Ground-space overlaps and the gap of a 5-state chain with a matrix-product ground state

On an infinite chain with the states |0⟩, |1⟩, |2⟩, |3⟩, |4⟩, Ω has amplitudes ⋯A(s₁)A(s₂)⋯, where
A(0) = [[2,0,0], [0,1,0], [0,0,1]]
A(1) = [[0,1,0], [0,0,−1], [−1,0,0]]
A(2) = [[0,0,1], [−1,0,0], [0,1,0]]
A(3) = [[1,0,0], [0,2,0], [0,0,−1]]
A(4) = [[0,1,0], [0,0,1], [−2,0,0]]
In H = Σhᵢ, each h projects 2 adjacent sites on the kernel of their density matrix in Ω. Bound the bulk gap Δ.

All bounds are rounded outwards (lower ones down, upper ones up). Percentages come from the printed bounds.

The entries of A(s₁)A(s₂) give the 2-site states that occur in Ω:
(1,1): 4|00⟩ + 2|03⟩ − |12⟩ − |21⟩ − 2|24⟩ + 2|30⟩ + |33⟩ − |42⟩
(1,2): 2|01⟩ + 2|04⟩ + |10⟩ + 2|13⟩ + |22⟩ + |31⟩ + |34⟩ + |40⟩ + 2|43⟩
(1,3): 2|02⟩ − |11⟩ + |14⟩ + |20⟩ − |23⟩ + |32⟩ − |41⟩ + |44⟩
(2,1): −|02⟩ + |11⟩ + 2|14⟩ − 2|20⟩ − |23⟩ − 2|32⟩ − |41⟩ − 2|44⟩
(2,2): |00⟩ + 2|03⟩ − |12⟩ − |21⟩ − |24⟩ + 2|30⟩ + 4|33⟩ + |42⟩
(2,3): −|01⟩ + |04⟩ − |10⟩ + |13⟩ − |22⟩ − 2|31⟩ + 2|34⟩ + |40⟩ − |43⟩
(3,1): −|01⟩ − 2|04⟩ − 2|10⟩ − |13⟩ − |22⟩ + |31⟩ + 2|34⟩ − 4|40⟩ − 2|43⟩
(3,2): |02⟩ − |11⟩ − |14⟩ + |20⟩ + 2|23⟩ − |32⟩ − 2|41⟩ − 2|44⟩
(3,3): |00⟩ − |03⟩ − |12⟩ − |21⟩ + |24⟩ − |30⟩ + |33⟩ − 2|42⟩
They span 9 of 25 dimensions. Products of length 2 span all 3×3 matrices and 3 sites have exactly 9 zero-energy states. So on any longer stretch those differ only by their end indices, and Ω is the infinite chain's only one.

Lower bounds. Let εₘ be the least nonzero level of m consecutive terms with open ends. Terms more than 1 apart commute, so their products are ≥ 0, and ‖h‖ ≤ 1. Squaring the block and adding its translates, as Knabe did, then gives Δ ≥ (mεₘ − 1)/(m − 1), which no length below makes positive. A semidefinite program also looks for a γ for which H² − γH splits into positive m-term pieces and positive distant products, so Δ ≥ γ.
m | largest matrix | εₘ ≥ | unknowns in the program | γ | seconds
2 | 42 | 0.0773 | 51 | fails (≈ −0.55) | 0.07
3 | 209 | 0.0723 | 2301 | fails (≈ −0.0063) | 6

The transfer map E(X) = ΣA(s)XA(s)ᵀ is [[5,2,1], [1,5,2], [5,1,2]] on X₁₁,X₂₂,X₃₃ and [[4,0,−1], [−1,−1,−1], [−3,1,1]] on X₁₂,X₂₃,X₃₁ (likewise transposed). From (x − 2)²(x − 8)(x³ − 4x² − 3x − 4)² = 0 its top eigenvalue is λ = 8, with left eigenvector L = diag(16, 13, 7) and right R = diag(1, 1, 1). The next in modulus is 4.80, so the correlation length is 1.96.

Inner products of n-site ground states are entries of Eⁿ, here block by block:
E²: [[32,21,11], [20,29,15], [36,17,11]]; [[19,−1,−5], [0,0,1], [−16,0,3]]
E³: [[236,180,96], [204,200,108], [252,168,92]]; [[92,−4,−23], [−3,1,1], [−73,3,19]]
They fix δ = ‖G_XY G_YZ − G_XYZ‖, where G projects on the zero-energy states of adjacent stretches X, Y, Z. Following Fannes, Nachtergaele and Werner, cover the chain by blocks XY of m terms, s = |X| = |Z| sites apart. Each is at least εₘ(1 − G), and those projectors add up to an operator with gap at least 1 − 2δ. Averaging over the s placements gives Δ ≥ (s/m)εₘ(1 − 2δ):
2+1+2 sites: δ ≤ 0.783, no bound
2+2+2 sites: δ ≤ 0.41, Δ ≥ (2/3)·0.0723·0.18 ≥ 0.00867
Nachtergaele's martingale method instead sorts an excitation by the leftmost site Z at which it leaves the ground space. If YZ has n sites and m terms, X is infinite and δ√n < 1, then Δ ≥ εₘ(1 − δ√n)²/m:
∞+2+1 sites: δ ≤ 0.399, δ√3 ≤ 0.692, Δ ≥ 0.0773·0.308²/2 ≥ 0.00366
∞+3+1 sites: δ ≤ 0.241, δ√4 ≤ 0.482, Δ ≥ 0.0723·0.518²/3 ≥ 0.00646

One site has density matrix [[84,0,0,51,0], [0,36,0,0,17], [0,0,36,0,0], [51,0,0,75,0], [0,17,0,0,57]]/288. A single mode Σₓe^(ikx)(Oₓ − ⟨O⟩)Ω is orthogonal to Ω, so Δ is at most its energy f/S, where f and S are the Fourier sums over all x of ⟨O₀†HOₓ⟩ and of the connected Cₓ = ⟨O₀†Oₓ⟩. Cₓ and S come from unrounded values. The 9 best distinct bounds from the |s⟩⟨t|, with k the best multiple of π/2 or π/3 for each O:
O | ⟨O⟩ | C₀, C₁, C₂ | f | k | S | Δ ≤
|0⟩⟨1| | 0 | 1/8, 59/2304, 13/1152 | 0.1376 + 0.003095 cos k | 0 | 0.2372 | 0.594
|0⟩⟨2| | 0 | 1/8, 65/2304, 0.0202 | 0.134 + 0.00150 cos k | 0 | 85/304 | 0.485
|0⟩⟨4| | 0 | 19/96, 101/2304, 61/3072 | 0.223 + 0.0145 cos k | 0 | 461/1216 | 0.627
|2⟩⟨0| | 0 | 7/24, 65/2304, 0.0202 | 0.3626 − 0.01469 cos k | 0 | 407/912 | 0.780
|3⟩⟨0| | 17/96 | 0.260, 203/9216, 7/4608 | 0.3076 − 0.07872 cos k | 0 | 0.3049 | 0.751
|3⟩⟨1| | 0 | 1/8, −1/2304, 77/9216 | 0.11775 − 0.027181 cos k | 0 | 643/4104 | 0.579
|3⟩⟨2| | 0 | 1/8, −1/576, 71/9216 | 0.1238 − 0.02997 cos k | 0 | 91/576 | 0.594
|3⟩⟨3| | 25/96 | 0.193, 299/9216, 0.0134 | 0.2144 − 0.03632 cos k | 0 | 0.2979 | 0.598
|4⟩⟨0| | 0 | 7/24, 101/2304, 61/3072 | 0.280 + 0.00967 cos k | 0 | 575/1216 | 0.613
Optimizing a plane wave of one tensor that replaces the A's on 1, 2, 3 sites (36, 180, 900 parameters, 8 s) gives Δ ≤ 0.0607, 0.0504, 0.0488 at k = 0.

So 0.00867 ≤ Δ ≤ 0.0488, a width of 82% of the upper bound. Overlapping blocks reach 18% of the upper bound, and the martingale method 13%.